The Hartree–Fock weight in cyclopropenethione, from energy moments

Cyclopropenethione, C₃H₂S, is the planar ring C(S)–CH–CH, numbered 1 to 3 in that order, with S4 on C1. The ring atoms lie on a circle in the yz plane, with z pointing from its centre to C1 and numbers increasing from +z towards +y, and outside bonds are radial. Its bonds, and their symmetric copies, are C1–C2 = 1.43, C2–C3 = 1.34, C1–S4 = 1.62 and C–H = 1.09 Å. Ĥ is the Coulomb Hamiltonian of 4 π electrons (32 more are frozen) in 4 orbitals: π₁² π₂² of Hartree–Fock (RHF) in cc-pVDZ, and the 2 virtual π combinations closest to the STO-3G space. Its rounded integrals define a finite-basis problem, not the continuum one. Energies are in mEh, with totals counted from E(RHF) = −512.207 Eh. The Fock levels are π₁ −538, π₂ −335 (71% on S4), π₃ 221 (50% each on C2 and C3) and π₄ 227 (61% on C1). Percentages are uncertified weights of orbitals on atoms and, below, of vectors in excitations i → a of the RHF determinant (only the largest are listed).

ψ is the lowest of 12 ¹A₁ states (in C₂v), with energy E₀. Bound w = |⟨Φ|ψ⟩|², for the RHF determinant Φ, from its Lanczos coefficients a_k (diagonal) and b_k, which encode its energy moments, and a sharp floor under the second level. Bounds are rounded outwards. Widths are taken from the printed bounds; other table entries, intermediate steps and diagnostics use unrounded values.

As exceptions, (V/D)², the share of the variance and the share of the slack come from the printed numbers.

The second ¹A₁ level (86% π₂ → π₄), rounded down, is β = 288. A verified Cholesky factorization of Ĥ − β plus a rank-one term proves that only ψ lies below it (this step needs the whole matrix, and is not timed below). So w is Φ's whole weight below 288. These are the heaviest excitations in ψ, each with the norm V and mean energy D of its part of ĤΦ, and the first-order weight (V/D)² (all uncertified):
excitation | coupling V | energy D | (V/D)² | weight in ψ
π₁ π₂ → π₃² | 74 | 984 | 0.0057 | 0.011
π₁² → π₃² | 90 | 976 | 0.0085 | 0.0096
π₂² → π₄² | 69 | 764 | 0.0082 | 0.0077
π₁² → π₄² | 75 | 1029 | 0.0053 | 0.0041
π₂ → π₄ | 0 | – | 0 | 0.0030

Their V² make up 94% of the variance, b₁² = 160.08². With a₁ = 0, Cantelli's inequality gives w ≥ 288²/(288² + 160.08²) ≈ 0.763. Next, a₂ = 874.20, so the Ritz values are 437.1 ∓ √(437.1² + 160.08²) = −28.39 and 902.59. As E₀ is below the first, averaging (Ĥ − 902.59)² in Φ gives w ≤ (160.08² + 902.59²)/930.98² ≈ 0.970 (Gauss). For the other side, the pivots of the Lanczos matrix minus β start from d₁ = −288, with d₂ = 874.20 − 288 + 160.08²/288 = 675.2. Closing the chain with a* = β + b₂²/d₂ = 288 + 232.43²/675.2 = 368.0 makes β an eigenvalue, with the levels −33.2, 288 and 987.4 (Gauss–Radau) and the lowest eigenvector (1, −0.2072, 0.1200). No spectrum with these moments has less weight below β (Chebyshev–Markov–Stieltjes), so w ≥ 1/(1 + 0.2072² + 0.1200²) ≈ 0.945.

Repeating this for 6 steps (0.2 ms to find a_k and b_k), the lowest levels also enclose E₀ (Lehmann, Ritz). The last column uses the uncertified w = 0.95924:
k | a_k | b_k | d_k | a* | E₀ ≥ | E₀ ≤ | w ≥ | w ≤ | width/(1 − w)
1 | 0 | 160 | −288 | 199 | −89.0 | 0 | 0.763 | 1 | 5.8
2 | 874 | 232 | 675 | 368 | −33.2 | −28.3 | 0.945 | 0.970 | 0.61
3 | 976 | 466 | 608 | 645 | −31.01 | −30.12 | 0.9579 | 0.9641 | 0.15
4 | 982 | 495 | 337 | 1016 | −30.85 | −30.62 | 0.9591 | 0.9612 | 0.052
5 | 1096 | 267 | 79 | 1185 | −30.837 | −30.821 | 0.95922 | 0.95941 | 0.0047
6 | 1395 | 351 | 210 | 877 | −30.8359 | −30.8344 | 0.959235 | 0.959256 | 0.00052

At k = 3, 22% of the slack is in the lower bound, whose spectrum puts 0.013 at 288. The true second level has 0.0098, and the heaviest excited levels have 0.0098 at 288 (86% π₂ → π₄), 0.014 at 766 (40% π₁ π₂ → π₃²) and 0.0060 at 838 (49% π₁ π₂ → π₄²), uncertified. Lowering β to 129 or 33 would leave w ≥ 0.945 or 0.876. Knowing E₀ = −30.84 would give Eckart's w ≥ 288/318.84 ≈ 0.903, and Gordon's w ≤ 1/(1 + (30.84/160.08)²) ≈ 0.965, and then [0.9571, 0.9608] at k = 2, [0.95909, 0.95952] at k = 3 and [0.959230, 0.959251] at k = 4.